A strict-correlation bound on the ground state of five electrons hopping on 9 sites in a row

A finite lattice model has five spin-polarized electrons, at most one per site. The sites are at A 0, B 1, C 2, D 3, E 4, F 5, G 6, H 7, J 8. The softened Coulomb pair energy 120/√(r² + 2) is rounded to w = 69, 49, 36, 28, 23, 19, 17, 15 at distances r = 1, 2, 3, 4, 5, 6, 7, 8. An attraction −w to each of A, G and H (−100 on the site itself) gives the rounded site energies v = A −136, B −111, C −100, D −100, E −113, F −141, G −188, H −186, J −133. With n_i counting the particles on site i, the Hamiltonian is Ĥ = T + Σ v_i n_i + W, where W is the total repulsion and T hops with amplitude −t = −10 along the bonds AB, BC, CD, DE, EF, FG, GH, HJ. E₀ is its lowest eigenvalue.

Bounds are rounded outwards (lower ones down, upper ones up). Gaps come from the printed numbers.

The pair energies are
   B  C  D  E  F  G  H  J
A 69 49 36 28 23 19 17 15
B    69 49 36 28 23 19 17
C       69 49 36 28 23 19
D          69 49 36 28 23
E             69 49 36 28
F                69 49 36
G                   69 49
H                      69

Upper bounds. Without hopping, the best configuration (list of occupied sites) is ABGHJ, with repulsion 69 + 19 + 17 + 15 + 23 + 19 + 17 + 69 + 49 + 69 = 366 and site energy −754, so E₀ ≤ −388. A trial vector from diagonalizing 126 states gives E₀ ≤ −406.236, with ⟨n⟩ = A 0.98, B 0.28, C 0.46, D 0.23, E 0.06, F 0.17, G 0.86, H 0.98, J 0.99 (rounding makes them total 5.01). Gaps are relative to the 18.236 that hopping gains.

Lower bounds. For any potential u, Ĥ = (T + Σ (v_i + u_i) n_i) + (W − Σ u_i n_i). The first part describes free fermions, and is at least the sum of its lowest filled levels, which are rounded down here. The second is classical, and is at least its minimum over the 126 configurations.
1. Take u = 0. The filled levels sum to −198.709 − 179.356 − 142.430 − 139.825 − 131.111 = −791.431. The classical minimum is 333, at ABEGJ (tied with ACEGJ and ACEHJ). So E₀ ≥ −458.431 (gap 286%).
2. Take u = −v, which leaves bare hopping. The filled levels sum to −19.022 − 16.181 − 11.756 − 6.181 + 0.000 = −53.140. The classical minimum is 366 − 754 = −388, at ABGHJ. So E₀ ≥ −441.140 (gap 191%).
3. Take the mean field of the trial occupations, Σ_{j≠i} w_ij ⟨n_j⟩, rounded and shifted: u = (0, 69, 54, 70, 89, 101, 73, 73, 47). The filled levels sum to −137.065 − 125.850 − 107.109 − 82.397 − 56.643 = −509.064. The classical minimum is 367 − 360 = 7, at BDFHJ. So E₀ ≥ −502.064 (gap 525%).
4. Maximize over u, which is Kohn–Sham theory with the strictly correlated functional, and round: u = (0, 17, 11, 15, 32, 52, 73, 67, 30). The filled levels sum to −138.367 − 130.417 − 113.317 − 103.959 − 97.955 = −584.015. The classical minimum is 365 − 189 = 176, at ABEGH (tied with ABFGH, ABFGJ, ABFHJ, ACFHJ, ACGHJ, ADGHJ and BEGHJ). So E₀ ≥ −408.015 (gap 9.8%).

Before u is rounded, mixtures of the free ground states and of the classical minima share one density, A 0.97, B 0.33, C 0.44, D 0.23, E 0.13, F 0.24, G 0.83, H 0.93, J 0.90 (uncertified). The determinant of the filled levels is itself a trial state, with energy at most −404.3. The gap of 1.779 has two sources: the trial vector lies 0.515 above step 4's sum of levels and 1.264 above its classical minimum. Eight of the vector's likeliest configurations are
configuration | repulsion W | Σu | W − Σu above its minimum | probability
ACGHJ | 357 | 181 | 0 | 0.370
ABGHJ | 366 | 187 | 3 | 0.198
ADGHJ | 361 | 185 | 0 | 0.190
ACFHJ | 336 | 160 | 0 | 0.063
AEGHJ | 379 | 202 | 1 | 0.042
ABFHJ | 342 | 166 | 0 | 0.041
ADFHJ | 345 | 164 | 5 | 0.024
BCGHJ | 385 | 198 | 11 | 0.010

Changing the hopping, with u optimized anew and each gap relative to that hopping's gain:
t | E₀ ≥, with u = 0 | E₀ ≥, best u | E₀ ≤ | gap
1 | −451.1 | −388.48567 | −388.48406 | 0.33%
5 | −452.9 | −394.787 | −394.577 | 3.2%
10 | −458.5 | −408.015 | −406.236 | 9.8%
15 | −467.5 | −427.02 | −422.05 | 15%
50 | −620.0 | −592.63 | −584.51 | 4.1%
100 | −877.7 | −850.44 | −840.91 | 2.1%